Boundary terms in a cluster bound for the Hubbard model on a chain with four-rings, hexagons and six sites per cell at n = 1

Spin-½ electrons move on an infinite one-dimensional lattice with sites A, B, C, D, E and F in each cell. Each cell's bonds, with the far end's cell offset in brackets, are of four types:
  α: A–D, C–F, D–A(1), F–C(1)
  β: B–C, D–E
  γ: B–E
  δ: C–D
Coordination numbers are 2 for A, B, E and F, and 4 for C and D.

  H = −Σ_bonds t T_ij + Σ_sites (U/2) q_i²,

with T_ij = Σ_σ (c†_iσ c_jσ + h.c.) and q_i = n_i − 1. Here t = 1 and U = 5. There is n = 1 electron per site, and e is the ground-state energy per site.

Take the cluster A0 B0 C0 D0 E0 A1, with sites numbered 1 to 6 in that order. Sites are named by position, so B1 is site B of cell 1. Which equalities between the means of equivalent operators raise its lower bound on e most, starting from equal weights?

Bounds are rounded outwards (lower ones down, upper ones up). Gaps and percentages come from the printed numbers.

Averaging a ground state over the lattice's symmetries keeps its energy and gives equivalent terms equal means. The equivalent sites are A ~ F, B ~ E and C ~ D. So if a cluster operator h has the same total coefficient, for each type of term, as one cell of H, then 6e = ⟨h⟩, which is at least the lowest level λ of h over all sectors of particle number and Sᶻ. Particle–hole symmetry makes a chemical potential unnecessary. A cluster's means refer to the lowest state of h, or to a mixture if there are several. The cluster has the bonds α 14 46, β 23 45, γ 25, δ 34. Equal weights give
  h = −2(T_14 + T_46) − (T_23 + T_25 + T_34 + T_45) + 2.5(q_1² + q_2² + q_3² + q_4² + q_5² + q_6²),
and e ≥ −0.7843. The largest sector has 400 states. Some of the means that should agree are (uncertified)
  q_2² 0.153, q_5² 0.107;
  q_3² 0.107, q_4² 0.318;
  T_23 0.890, T_45 0.388.

Upper bounds come from trial states. Uncorrelated sites, filled at random so as to minimize just the on-site terms, have energy 0. A Hartree–Fock state (local spins up to 0.43, hardly any net spin) gives e ≤ −0.4860. Matrix-product states of bond dimension 16, 40 and 100 give e ≤ −0.5032, −0.5534 and −0.5651. A gap is the distance from a lower bound to −0.5651, relative to the energy 0.5651 gained over the uncorrelated sites.

If operators O₁ and O₂ are equivalent in the lattice, a multiple of O₁ − O₂ may be added to h, and the best one forces ⟨O₁⟩ = ⟨O₂⟩. Below, operators are averaged over the permutations generated by (1 6). We write S_i for the spin at i, X_ij = Σ_σ (c†_iσ c_jσ + h.c.)(n_i,−σ − ½), Y_ij = Σ_σ (c†_iσ c_jσ + h.c.)(n_i,−σ − n_j,−σ)², S_ij = ½ c†_i σ c_j + h.c. (σ being the Pauli matrices) and R_kij = c†_k↑ c†_k↓ (c_i↓ c_j↑ + c_j↓ c_i↑) + h.c. For the five types of operator whose means disagree most, among simple ones on up to three orbitals, imposing just the most violated relation gives
  Y_23 − Y_45, with mean 0.566: e ≥ −0.7671;
  T_23 − T_45, with mean 0.502: e ≥ −0.7727;
  S_4·S_5 − S_2·S_3, with mean 0.325: e ≥ −0.7669;
  q_4² T_23 − q_3² T_45, with mean 0.254: e ≥ −0.7501;
  q_4² T_25 − q_3² T_25, with mean 0.219: e ≥ −0.7627.
Each step below makes such trials and keeps the best, reoptimizing all coefficients. An arrow is a translation, and ~ another symmetry.
step | O₁ | O₂ | their sites | ⟨O₁⟩, ⟨O₂⟩ before | both after | lower bound | its rise as a share of the starting gap
1 | q_4² T_23 | q_3² T_45 | D0 B0 C0 ~ C0 D0 E0 | 0.276, 0.022 | 0.014 | −0.7501 | 16%
2 | q_4² | q_3² | D0 ~ C0 | 0.309, 0.057 | 0.243 | −0.7005 | 23%
3 | Y_23 | Y_45 | B0 C0 ~ D0 E0 | 0.795, 0.319 | 0.381 | −0.6816 | 8.6%
4 | S_5·S_24 | S_2·S_35 | E0 B0 D0 ~ B0 C0 E0 | −0.078, −0.137 | −0.093 | −0.6808 | 0.4%
5 | S_3·S_5 | S_2·S_4 | C0 E0 ~ B0 D0 | 0.109, 0.080 | 0.085 | −0.6799 | 0.4%
6 | R_235 | R_524 | B0 C0 E0 ~ E0 B0 D0 | 0.126, 0.116 | 0.120 | −0.6794 | 0.2%
7 | X_35 | X_42 | C0 E0 ~ D0 B0 | 0.081, 0.052 | 0.057 | −0.6788 | 0.3%
8 | q_2 q_3 | q_4 q_5 | B0 C0 ~ D0 E0 | −0.025, −0.031 | −0.029 | −0.6785 | 0.1%
9 | S_3·S_24 | S_4·S_35 | C0 B0 D0 ~ D0 C0 E0 | −0.031, −0.051 | −0.040 | −0.6782 | 0.1%
10 | R_324 | R_435 | C0 B0 D0 ~ D0 C0 E0 | 0.061, 0.055 | 0.057 | −0.6781 | 0.05%
11 | q_4² T_25 | q_3² T_25 | D0 B0 E0 ~ C0 B0 E0 | 0.273, 0.269 | 0.272 | −0.6781 | 0%

Steps 1, 3, 4, 5, 6, 7, 8, 9, 10 and 11 bring in operators that h did not contain. Rounded to three decimals, the final certificate adds to h
  0.019(q_4² T_23 − q_3² T_45) + 2.296(q_4² − q_3²) + 0.301(Y_23 − Y_45) + 0.175(S_5·S_24 − S_2·S_35) + 0.561(S_3·S_5 − S_2·S_4) + 0.866(R_235 − R_524) + 0.265(X_35 − X_42) + 0.701(q_2 q_3 − q_4 q_5) + 0.159(S_3·S_24 − S_4·S_35) + 0.147(R_324 − R_435) + 0.022(q_4² T_25 − q_3² T_25).
With 0, 1, 2, … electrons the lowest levels are about 15.00, 8.48, 3.64, −0.06, −2.46, −4.068, −4.068, −4.068, −2.46, −0.06, 3.64, 8.48, 15.00. The proved minimum gives e ≥ −4.0685/6 ≥ −0.6781.

Optimizing the weights of H's terms imposes 3 relations and gives −0.6823. Whole families, with P_ij = c†_i↑ c†_i↓ c_j↓ c_j↑ + h.c., add to that:
family | more relations | lower bound | share of that gap closed
+ X_ij | 2 | −0.6797 | 2.2%
+ q_k² S_i·S_j | 6 | −0.6798 | 2.1%
+ S_i·S_j | 2 | −0.6801 | 1.9%
+ S_k·S_ij | 2 | −0.6803 | 1.7%
+ Y_ij | 1 | −0.6804 | 1.6%
+ q_k² T_ij | 4 | −0.6808 | 1.3%
+ q_i² q_j² | 2 | −0.6815 | 0.7%
+ P_ij | 2 | −0.6816 | 0.6%
+ R_kij | 2 | −0.6817 | 0.5%
+ q_i q_j | 2 | −0.6818 | 0.4%
+ q_k T_ij | 2 | −0.6820 | 0.3%
+ the families on up to two orbitals together | 11 | −0.6786 | 3.2%
+ the families on up to three orbitals together | 27 | −0.6778 | 3.8%
The first eight families' largest mismatches at the optimized weights are X_35 0.089 against X_42 0.050; q_3² S_4·S_5 −0.017 against q_4² S_2·S_3 −0.041; S_4·S_5 −0.115 against S_2·S_3 −0.174; S_2·S_35 −0.058 against S_5·S_24 −0.105; Y_23 0.441 against Y_45 0.373; q_2² T_45 0.066 against q_5² T_23 0.047; q_2² q_3² 0.060 against q_4² q_5² 0.052; P_23 0.036 against P_45 0.030.
The last row took 1 s from a warm start, and the eleven chosen relations reach 99.7% of its gain over their starting point.

The gap 0.1127 of the best bound splits among the terms of H by the difference of their uncertified means:
term | coefficient per site | mean in the bound | in the best trial state | part of the gap
q_i² on A and F | 5/6 | 0.140 | 0.147 | 0.006
q_i² on B and E | 5/6 | 0.143 | 0.136 | −0.006
q_i² on C and D | 5/6 | 0.258 | 0.213 | −0.038
T_ij on α bonds | −2/3 | 1.041 | 0.795 | 0.164
T_ij on β bonds | −1/3 | 0.502 | 0.570 | −0.023
T_ij on γ bonds | −1/6 | 1.102 | 1.000 | 0.017
T_ij on δ bonds | −1/6 | 0.505 | 0.548 | −0.007

Result: −0.6778 ≤ e ≤ −0.5651, a gap of 20%. The lower bound comes from adding the families on up to three orbitals together, by a separate certificate that is not shown. The best mean-field energy found, −0.4860, is too high by 0.0791 to 0.1918.